Li₂He⁷⁺ as an isosceles triangle with an apex of 90°, lowest π state: a lower bound from the local energy of a combination of Slater functions

An electron moves around these fixed nuclei, with positions (x, y, z) in bohr:
  1: charge 2 at (−2.46, 0, 0)
  2: charge 3 at (0.37, 2.83, 0)
  3: charge 3 at (0.37, −2.83, 0)
E is the lowest level that is odd in z. In atomic units, without the constant repulsion between the nuclei, H = −∇²/2 + V, where V is the sum over the nuclei of −(charge)/(distance from the nucleus). The lowest such state is χ = z times a positive function, as it has no nodes beyond those that its symmetry forces. Since ∇²χ = 0, ∇²(χf) = χΔf, where Δf = ∇²f + 2∇χ·∇f/χ.
A variational calculation with many Gaussians gives E ≈ −2.1905 (computed). The task is to prove a lower bound without a basis set.

Terms that are alike share a coefficient, and are written as sums:
  Σ is over all the nuclei
  Σ_A is over nucleus 1
  Σ_B is over nuclei 2 and 3
  Σ_K is over the pairs (1, 2) and (1, 3), 4.0 apart
  Σ_L is over the pair (2, 3), 5.7 apart
  Σ_T is over the triple (1, 2, 3)
Inside a sum, a, b and d are the electron's distances from the first, second and third nucleus. So |∇a| = 1 and Δa = 4/a, and c = ∇a·∇b is the cosine of the angle between the directions to the two nuclei. Also r² = x² + y² + z².

For a positive function P, which may have cusps but no kink across a surface, the local energy of φ = χP is
  W = Hφ/φ = V − ΔP/(2P).
For any state ψ of this symmetry, integration by parts gives ⟨ψ|H − W|ψ⟩ = ∫|∇ψ − ψ∇φ/φ|²/2 ≥ 0, so E ≥ inf W (Barta's inequality). If P is a linear combination of fixed functions, W ≥ a given bound is one linear constraint on the coefficients for each point, so the best bound comes from linear programs, and needs no integrals. Only a few constraints are active. Adding a multiple of f to P changes W at the rate ((V − W)f − Δf/2)/P. The sum of these rates, weighted by the active constraints' Lagrange multipliers, is the rate at which the best bound starts to change, so it gives the coefficient's sign. The exception is an f that outgrows P far away, as a negative coefficient would then make P negative. Limits are for ε → 0⁺. Where W diverges, the constraint is that its leading coefficient is not negative, and the rates are those of that coefficient. The rates use the printed coefficients. Multipliers and optimized values are only computed. The multipliers add up to 1, apart from those where W diverges, and negligible ones are left out. “Proved” means that P > 0 and W ≥ the bound were verified for all configurations by interval arithmetic on boxes, with 1/r as a coordinate far away, and with each pole bounded through its coefficient. Proved bounds are rounded down, and the gaps and their percentages come from the bounds and E as printed.

Far away, W tends to −k²/2 if P falls off as exp(−kr), so the bound can only approach E if k ≤ √(−2E) ≈ 2.09. Start with equal orbitals on all the nuclei, P = Σ(exp(−1.9a)). At a nucleus, W has a pole with coefficient 3.8/P minus the charge. For one nucleus of each kind:
  nucleus 1: P ≈ 1.001, coefficient 1.796
  nucleus 2: P ≈ 1.001, coefficient 0.796
No pole is negative, and E ≥ −3.3 is proved, which leaves a gap of 1.1 to the computed E. W is lowest at (0.2, 0, 0), 2.7 from nucleus 1, which is constraint (1).

Each new term comes from a scan of simple ones, with exponents and constants sized from the variational calculation. Every candidate in turn is added, with all the coefficients roughly optimized, and is set aside if that fails or makes them very large. One of the rest is picked by how close its bound comes to the computed E, with a penalty for a long formula. The other candidates shown are sampled afterwards, favouring those that gain, but leaving out any that beat it or nearly tie. Pairs of the candidates shown are tried too, though some may be skipped. A pair is kept only if it looks clearly better than those tried that include the term picked and have no tiny coefficient. The search also tries dropping a term that it added earlier. These tries are reported only when they are adopted.

Round 1. About 80 candidates are tried for a term βf, including these:
  f = Σ_K((a + b) exp(−0.95a − 0.95b)), Δf = Σ_K((4/a − 3.8(a + b)/a + 4/b − 3.8(a + b)/b − 3.8(1 + c) + 1.805(1 + c)(a + b)) exp(−0.95a − 0.95b)). It outgrows P far away, so β ≥ 0.
  f = z² exp(−1.9√(2 + r²))/(2 + r²), Δf = (6/(2 + r²) − 17.1z²/((2 + r²)√(2 + r²)) − 18z²/(2 + r²)² + 3.61r²z²/(2 + r²)² + 9.5r²z²/((2 + r²)²√(2 + r²)) + 8r²z²/(2 + r²)³) exp(−1.9√(2 + r²)).
  f = z² exp(−1.9√(5 + r²))/(5 + r²), Δf = (6/(5 + r²) − 17.1z²/((5 + r²)√(5 + r²)) − 18z²/(5 + r²)² + 3.61r²z²/(5 + r²)² + 9.5r²z²/((5 + r²)²√(5 + r²)) + 8r²z²/(5 + r²)³) exp(−1.9√(5 + r²)).
  f = Σ_L(exp(−0.95a − 0.95b)), Δf = Σ_L((−3.8/a − 3.8/b + 1.805(1 + c)) exp(−0.95a − 0.95b)).
With all the coefficients optimized again:
  f | rate at (1) | best β | bound
  Σ_K((a + b) exp(−0.95a − 0.95b)) | 3.9 | 2.4 | −2.49
  z² exp(−1.9√(2 + r²))/(2 + r²) | −6.3 | −0.0052 | −3.25
  z² exp(−1.9√(5 + r²))/(5 + r²) | −0.54 | −0.13 | −3.23
  Σ_L(exp(−0.95a − 0.95b)) | 0.52 | 100 | −2.68
Keep Σ_K((a + b) exp(−0.95a − 0.95b)), so that P = Σ(exp(−1.9a)) + β Σ_K((a + b) exp(−0.95a − 0.95b)).
With β = 2.4, E ≥ −2.5 is proved, which leaves a gap of 0.31.
At the optimum, the active constraints are:
  (1) (1.6, 0, 0), 3.1 from nuclei 2 and 3: multiplier 0.5
  (2) (0.59, 1.75, 0), 1.1 from nucleus 2: multiplier 0.5

Round 2. About 80 candidates are tried for a term γf, including these:
  f = Σ_L(exp(−0.38a − 1.52b) + exp(−1.52a − 0.38b)), Δf = Σ_L((−1.52/a − 6.08/b + 0.1444(17 + 8c)) exp(−0.38a − 1.52b) + (−6.08/a − 1.52/b + 0.1444(17 + 8c)) exp(−1.52a − 0.38b)).
  f = z² exp(−1.9√(5 + r²))/(5 + r²).
  f = Σ_L(b² exp(−1.9a) + a² exp(−1.9b)), Δf = Σ_L((10 − 7.6b²/a + 3.61b² − 7.6bc) exp(−1.9a) + (10 − 7.6a²/b + 3.61a² − 7.6ac) exp(−1.9b)). It outgrows P far away, so γ ≥ 0.
  f = r² exp(−1.9√(2 + r²)), Δf = (10 + 3.61r⁴/(2 + r²) + 1.9r⁴/((2 + r²)√(2 + r²)) − 17.1r²/√(2 + r²)) exp(−1.9√(2 + r²)). It outgrows P far away, so γ ≥ 0.
  f = Σ_B(exp(−1.9a)), Δf = Σ_B((3.61 − 7.6/a) exp(−1.9a)).
With all the coefficients optimized again:
  f | rates at (1), (2) | weighted sum | best γ | bound
  Σ_L(exp(−0.38a − 1.52b) + exp(−1.52a − 0.38b)) | 0.057, 0.095 | 0.076 | 5.8 | −2.33
  z² exp(−1.9√(5 + r²))/(5 + r²) | −0.048, −0.0053 | −0.027 | −1.9 | −2.47
  Σ_L(b² exp(−1.9a) + a² exp(−1.9b)) | −2.3, −8.1 | −5.2 | no gain (meaning under about 1% of what is left to gain)
  r² exp(−1.9√(2 + r²)) | 0.83, −0.097 | 0.37 | no gain
  Σ_B(exp(−1.9a)) | −0.066, 0.085 | 0.0095 | 6.0 | −2.48
Keep Σ_L(exp(−0.38a − 1.52b) + exp(−1.52a − 0.38b)), so that P = Σ(exp(−1.9a)) + β Σ_K((a + b) exp(−0.95a − 0.95b)) + γ Σ_L(exp(−0.38a − 1.52b) + exp(−1.52a − 0.38b)).
With γ = 6 and β = 2, E ≥ −2.332 is proved, which leaves a gap of 0.14.
At the optimum, the active constraints are:
  (1) (0.1, 0, 0), 2.6 from nucleus 1: multiplier 0.6
  (2) (−0.4, 3.6, 0), 1.1 from nucleus 2: multiplier 0.4

Round 3. So far k = 1.9. Try other values in P = Σ(exp(−ka)) + β Σ_K((a + b) exp(−0.5ka − 0.5kb)) + γ Σ_L(exp(−0.8ka − 0.2kb) + exp(−0.2ka − 0.8kb)), optimizing the coefficients for each:
  k = 1.5: −2.897
  k = 1.6: −2.565
  k = 1.8: −2.356
  k = 1.9: −2.329
  k = 2: −2.372
So k stays at 1.9.

Round 4. About 80 candidates are tried for a term δf, including these:
  f = Σ_B(a² exp(−3a)), Δf = Σ_B((10 − 24a + 9a²) exp(−3a)).
  f = z² exp(−1.9√(2 + r²))/(2 + r²).
  f = x exp(−3√(5 + r²)), Δf = (9r²x/(5 + r²) + 3r²x/((5 + r²)√(5 + r²)) − 21x/√(5 + r²)) exp(−3√(5 + r²)).
  f = Σ_B(a² exp(−6a)), Δf = Σ_B((10 − 48a + 36a²) exp(−6a)).
  f = Σ_T(exp(−0.64a − 0.64b − 0.64d)).
  f = exp(−1.9√(2 + r²)), Δf = (3.61r²/(2 + r²) + 1.9r²/((2 + r²)√(2 + r²)) − 9.5/√(2 + r²)) exp(−1.9√(2 + r²)).
With all the coefficients optimized again:
  f | rates at (1), (2) | weighted sum | best δ | bound
  Σ_B(a² exp(−3a)) | −0.023, 0.14 | 0.042 | 0.24 | −2.323
  z² exp(−1.9√(2 + r²))/(2 + r²) | −0.51, −0.00041 | −0.31 | −0.025 | −2.325
  x exp(−3√(5 + r²)) | 0.0025, 0.0000092 | 0.0015 | 2.0 | −2.327
  Σ_B(a² exp(−6a)) | −0.000034, −0.0090 | −0.0036 | −0.92 | −2.327
  Σ_T(exp(−0.64a − 0.64b − 0.64d)) | 0.018, −0.0020 | 0.01 | 2.7 | −2.303
  exp(−1.9√(2 + r²)) | 0.95, −0.0040 | 0.57 | 0.14 | −2.298
Keep exp(−1.9√(2 + r²)), so that P = Σ(exp(−1.9a)) + β Σ_K((a + b) exp(−0.95a − 0.95b)) + γ Σ_L(exp(−0.38a − 1.52b) + exp(−1.52a − 0.38b)) + δ exp(−1.9√(2 + r²)).
With δ = 0.2, γ = 4 and β = 1.5, E ≥ −2.301 is proved, which leaves a gap of 0.11.
At the optimum, the active constraints are:
  (1) (−0.8, 2.8, 0), 1.2 from nucleus 2: multiplier 0.91
  (2) (1, 0, 1.7), 3.4 from nuclei 2 and 3: multiplier 0.09

Round 5. About 80 candidates are tried for a term ηf, including these:
  f = Σ_K((b² − a²) exp(−3b)), Δf = Σ_K((12a²/b − 24b − 9a² + 12ac + 9b²) exp(−3b)).
  f = Σ_L((a + b)² exp(−0.95a − 0.95b)), Δf = Σ_L((8(a + b)/a − 3.8(a + b)²/a + 8(a + b)/b − 3.8(a + b)²/b + 4(1 + c) − 7.6(1 + c)(a + b) + 1.805(1 + c)(a + b)²) exp(−0.95a − 0.95b)). It outgrows P far away, so η ≥ 0.
  f = Σ_B(a exp(−6a)), Δf = Σ_B((4/a − 36 + 36a) exp(−6a)).
  f = y² exp(−1.9√(5 + r²))/(5 + r²), Δf = (2/(5 + r²) − 17.1y²/((5 + r²)√(5 + r²)) − 18y²/(5 + r²)² + 3.61r²y²/(5 + r²)² + 9.5r²y²/((5 + r²)²√(5 + r²)) + 8r²y²/(5 + r²)³) exp(−1.9√(5 + r²)).
  f = z² exp(−1.9√(5 + r²))/(5 + r²).
  f = Σ_B(a² exp(−3a)).
With all the coefficients optimized again:
  f | rates at (1), (2) | weighted sum | best η | bound
  Σ_K((b² − a²) exp(−3b)) | 2.5, 0.041 | 2.3 | 0.013 | −2.278
  Σ_L((a + b)² exp(−0.95a − 0.95b)) | −0.117, 0.978 | −0.018 | no gain
  Σ_B(a exp(−6a)) | −0.020, −0.0000036 | −0.018 | −1.2 | −2.282
  y² exp(−1.9√(5 + r²))/(5 + r²) | −0.0013, −0.0092 | −0.0020 | −0.89 | −2.297
  z² exp(−1.9√(5 + r²))/(5 + r²) | −0.00072, 0.031 | 0.0021 | no gain
  Σ_B(a² exp(−3a)) | 0.099, −0.031 | 0.087 | 0.34 | −2.275
Keep Σ_B(a² exp(−3a)), so that P = Σ(exp(−1.9a)) + β Σ_K((a + b) exp(−0.95a − 0.95b)) + γ Σ_L(exp(−0.38a − 1.52b) + exp(−1.52a − 0.38b)) + δ exp(−1.9√(2 + r²)) + η Σ_B(a² exp(−3a)).
With η = 0.33, δ = 0.6, γ = 6 and β = 1.5, E ≥ −2.278 is proved, which leaves a gap of 0.088.
At the optimum, the active constraints are:
  (1) (0.87, 4.14, 1.92), 2.4 from nucleus 2: multiplier 0.64
  (2) (1.8, 0, 2.1), 3.8 from nuclei 2 and 3: multiplier 0.19
  (3) (−0.7, 2.7, 0), 1.1 from nucleus 2: multiplier 0.17

Round 6. About 70 candidates are tried for a term ζf, including these:
  f = Σ_A(a³ exp(−1.9a)), Δf = Σ_A((18a − 19a² + 3.61a³) exp(−1.9a)). It outgrows P far away, so ζ ≥ 0.
  f = Σ_B(exp(−3a)), Δf = Σ_B((9 − 12/a) exp(−3a)).
  f = Σ_L(b² exp(−1.9a) + a² exp(−1.9b)). It outgrows P far away, so ζ ≥ 0.
  f = Σ_B(a³ exp(−1.9a)), Δf = Σ_B((18a − 19a² + 3.61a³) exp(−1.9a)). It outgrows P far away, so ζ ≥ 0.
With all the coefficients optimized again:
  f | rates at (1), (2), (3) | weighted sum | best ζ | bound
  Σ_A(a³ exp(−1.9a)) | −0.022, 0.045, −0.26 | −0.050 | no gain
  Σ_B(exp(−3a)) | −0.048, −0.0030, −0.059 | −0.041 | −0.12 | −2.271
  Σ_L(b² exp(−1.9a) + a² exp(−1.9b)) | 6.8, −1.1, −0.55 | 4.0 | 0.011 | −2.264
  Σ_B(a³ exp(−1.9a)) | 4.3, 1.4, −1.0 | 2.8 | 0.0029 | −2.268
Keep Σ_L(b² exp(−1.9a) + a² exp(−1.9b)), so that P = Σ(exp(−1.9a)) + β Σ_K((a + b) exp(−0.95a − 0.95b)) + γ Σ_L(exp(−0.38a − 1.52b) + exp(−1.52a − 0.38b)) + δ exp(−1.9√(2 + r²)) + η Σ_B(a² exp(−3a)) + ζ Σ_L(b² exp(−1.9a) + a² exp(−1.9b)).
With ζ = 0.01, η = 0.75, δ = 0.7, γ = 11 and β = 2.15, E ≥ −2.265 is proved, which leaves a gap of 0.075.
At the optimum, the active constraints are:
  (1) (−0.8, 2.6, 0), 1.2 from nucleus 2: multiplier 0.59
  (2) (0.8, 0, 2.4), 3.7 from nuclei 2 and 3: multiplier 0.28
  (3) (−0.1, 3, 0), 0.50 from nucleus 2: multiplier 0.09
  (4) (−1.1, 0.6, 0), 1.5 from nucleus 1: multiplier 0.04

Round 7. About 70 candidates are tried for a term κf, including these:
  f = z² exp(−1.9√(5 + r²))/(5 + r²).
  f = Σ_A(a exp(−1.9a)), Δf = Σ_A((4/a − 11.4 + 3.61a) exp(−1.9a)).
  f = x exp(−3√(2 + r²)), Δf = (9r²x/(2 + r²) + 3r²x/((2 + r²)√(2 + r²)) − 21x/√(2 + r²)) exp(−3√(2 + r²)).
  f = Σ_K((b − a) exp(−1.9b)), Δf = Σ_K((−4/a + 4/b − 7.6(b − a)/b + 3.8(c − 1) + 3.61(b − a)) exp(−1.9b)).
  f = Σ_K(a² exp(−1.9b)), Δf = Σ_K((10 − 7.6a²/b + 3.61a² − 7.6ac) exp(−1.9b)).
With all the coefficients optimized again:
  f | rates at (1), (2), (3), (4) | weighted sum | best κ | bound
  z² exp(−1.9√(5 + r²))/(5 + r²) | −0.00054, 0.018, −0.00014, −0.0088 | 0.0044 | 0.40 | −2.263
  Σ_A(a exp(−1.9a)) | −0.026, −0.015, −0.011, 0.025 | −0.020 | −0.21 | −2.261
  x exp(−3√(2 + r²)) | 0.00028, −0.00011, 0.000021, −0.021 | −0.00070 | no gain
  Σ_K((b − a) exp(−1.9b)) | 0.43, 0.043, −1.3, 0.035 | 0.15 | 0.24 | −2.246
  Σ_K(a² exp(−1.9b)) | −2.6, −0.30, 1.6, −0.22 | −1.5 | −0.034 | −2.250
Keep Σ_K((b − a) exp(−1.9b)), so that P = Σ(exp(−1.9a)) + β Σ_K((a + b) exp(−0.95a − 0.95b)) + γ Σ_L(exp(−0.38a − 1.52b) + exp(−1.52a − 0.38b)) + δ exp(−1.9√(2 + r²)) + η Σ_B(a² exp(−3a)) + ζ Σ_L(b² exp(−1.9a) + a² exp(−1.9b)) + κ Σ_K((b − a) exp(−1.9b)).
With κ = 0.24, ζ = 0.042, η = 0.1, δ = 2, γ = 17 and β = 3.07, E ≥ −2.247 is proved, which leaves a gap of 0.057.

In all, P = Σ(exp(−1.9a)) + 3.07 Σ_K((a + b) exp(−0.95a − 0.95b)) + 17 Σ_L(exp(−0.38a − 1.52b) + exp(−1.52a − 0.38b)) + 2 exp(−1.9√(2 + r²)) + 0.1 Σ_B(a² exp(−3a)) + 0.042 Σ_L(b² exp(−1.9a) + a² exp(−1.9b)) + 0.24 Σ_K((b − a) exp(−1.9b))
gives E ≥ −2.247. The gap is 2.6% of the binding energy, −E.